20 + 10 unequal charges on the sphere S² with the inverse-cube repulsion 1/r³

30 classical particles lie on the unit sphere in ℝ³: 20 of kind A with charge q = 1 and 10 of kind B with charge q = 3. A pair at chord distance r has the energy qq′ times 1/r³. Enclose the lowest total energy E₀.

Bounds are rounded outwards (lower ones down, upper ones up). Unless stated otherwise, gaps come from the printed bounds.

With t = x·y = 1 − r²/2, two unit charges have f(t) = 1/(2 − 2t)^(3/2). The zonal polynomials of S² are P₁ = t, P₂ = (3t² − 1)/2, P₃ = (5t³ − 3t)/2, P₄ = (35t⁴ − 30t² + 3)/8, … By the addition theorem, Σ_ij z_i z_j P_k(t_ij) ≥ 0 for any weights z.

First take z = q. Then any h = Σ c_k P_k ≤ f with c₁, c₂, … ≥ 0 gives E₀ ≥ [2500c₀ − 110h(1)]/2, as Σq = 50 and Σq² = 110. That is the Delsarte–Yudin problem for M = 250/11 ≈ 22.727 equal particles. If their low multipoles vanished, a particle's partners would have Σ t^j = M⟨t^j⟩ − 1, with the uniform average ⟨t^j⟩, that is −1, 6.5758, −1, 3.5455, −1, 2.2468, … The best h of degree m touches f at the nodes t of their Gauss or Radau rule, with weights w, and proves 55 Σ w f. The table skips some m, and uses the unrounded t and w.
m | t (w) | f(t) | lower bound
1 | −0.046 (21.73) | 0.3305 | 394
2 | −1 (5.39), 0.269 (16.33) | 0.1250, 0.5657 | 545
3 | −0.602 (10.72), 0.495 (11.01) | 0.1744, 0.9848 | 699
4 | −1 (2.35), −0.337 (10.9), 0.594 (8.47) | 0.1250, 0.2287, 1.364 | 788
5 | −0.794 (5.76), −0.083 (9.36), 0.659 (6.61) | 0.1471, 0.3135, 1.778 | 854
7 | −0.902 (2.85), −0.499 (6.1), 0.111 (7.3), 0.695 (5.47) | 0.1348, 0.1926, 0.4218, 2.102 | 888.1

A single h touches f at the same t for all pairs, whatever their charges. Instead give pairs of the kinds a and b their own h_ab = c_ab + Σ G_k[a, b] P_k ≤ f. If the matrices G_k are positive semidefinite, each multipole term T_k = ½ Σ_ij q_i q_j G_k[a_i, a_j] P_k(t_ij) is nonnegative, and E is a constant plus Σ_pairs qq′(f − h_ab) + Σ T_k. A certificate of degree 4, checked in interval arithmetic, is
h_AA = 0.9065 + 1.958 P₁ + 1.921 P₂ + 1.479 P₃ + 0.734 P₄
h_AB = 0.8737 + 1.678 P₁ + 1.525 P₂ + 1.026 P₃ + 0.429 P₄
h_BB = 0.816 + 1.439 P₁ + 1.211 P₂ + 0.716 P₃ + 0.251 P₄
The G_k pass an exact positivity test, with determinants 0.0019, 0.00071, 0.0063, 0.00019. The constant is qq′c_ab for each pair, less ½q² Σ_k G_k[a, a] for each particle:
E₀ ≥ 190 × 0.9065 + 600 × 0.8737 + 405 × 0.816 − 10 × 6.092 − 45 × 3.617 = 803.25.

Semidefinite programs give the best certificates. The middle columns are the dual optimum's nearest shell with at least 0.05 partners, as t (partners), and are uncertified.
degree | A around A | A around B | B around B | lower bound | seconds
1 | 0.002 (19) | −0.038 (20) | −0.08 (9) | 395 | 0.06
2 | 0.334 (13.5) | 0.279 (15.63) | 0.221 (6.55) | 547 | 0.08
4 | 0.678 (8.14) | 0.607 (7.01) | 0.523 (4) | 803.8 | 0.1
6 | 0.793 (4.74) | 0.708 (4.87) | 0.596 (2.91) | 925.2 | 0.2
9 | 0.828 (2.37) | 0.739 (5.73) | 0.601 (1.47) | 960.33 | 0.3
15 | 0.823 (2.21) | 0.746 (5.73) | 0.627 (0.95) | 964.03 | 0.5
24 | 0.823 (2.2) | 0.746 (5.73) | 0.626 (0.95) | 964.08 | 1.2

The best of 800 numerical descents (point group C1) has its nearest pairs in these ranges (up to four in a row).
pairs | t (partners) | energy of all such pairs
A around A | 0.86 to 0.77 (2.5), 0.6 to 0.33 (3.2), 0.26 (0.1), 0.2 to −0.01 (4.2) | 196.401
A around B | 0.78 to 0.69 (5.1), 0.41 to 0.2 (4), 0.07 to −1 (10.9) | 560.695
B around B | 0.65 to 0.58 (1.6), 0.31 to 0.08 (2.8), −0.14 to −0.48 (2.4), −0.66 to −0.69 (0.8) | 212.589
So 964.08 ≤ E₀ ≤ 969.69. Relative to the upper bound, the gap is 8.4% with a single h of degree 7, and with matrices 59% at degree 1, 44% at 2, 17% at 4, 4.6% at 6, 0.97% at 9, 0.58% at 15 and 0.58% at 24.

From unrounded values, the last gap comes from f − h on AB pairs (24%), f − h on AA pairs (23%), T₇ (8%), T₉ (7%) and other terms, each no larger (38% in all). In the degree-24 certificate, the top eigenvectors of G₁, G₂, …, times the charges, weight a B 2.25, 2.04, 1.8, 1.53, 1.22, 0.87, 0.46, −0.06 times as much as an A, against the charge ratio 3.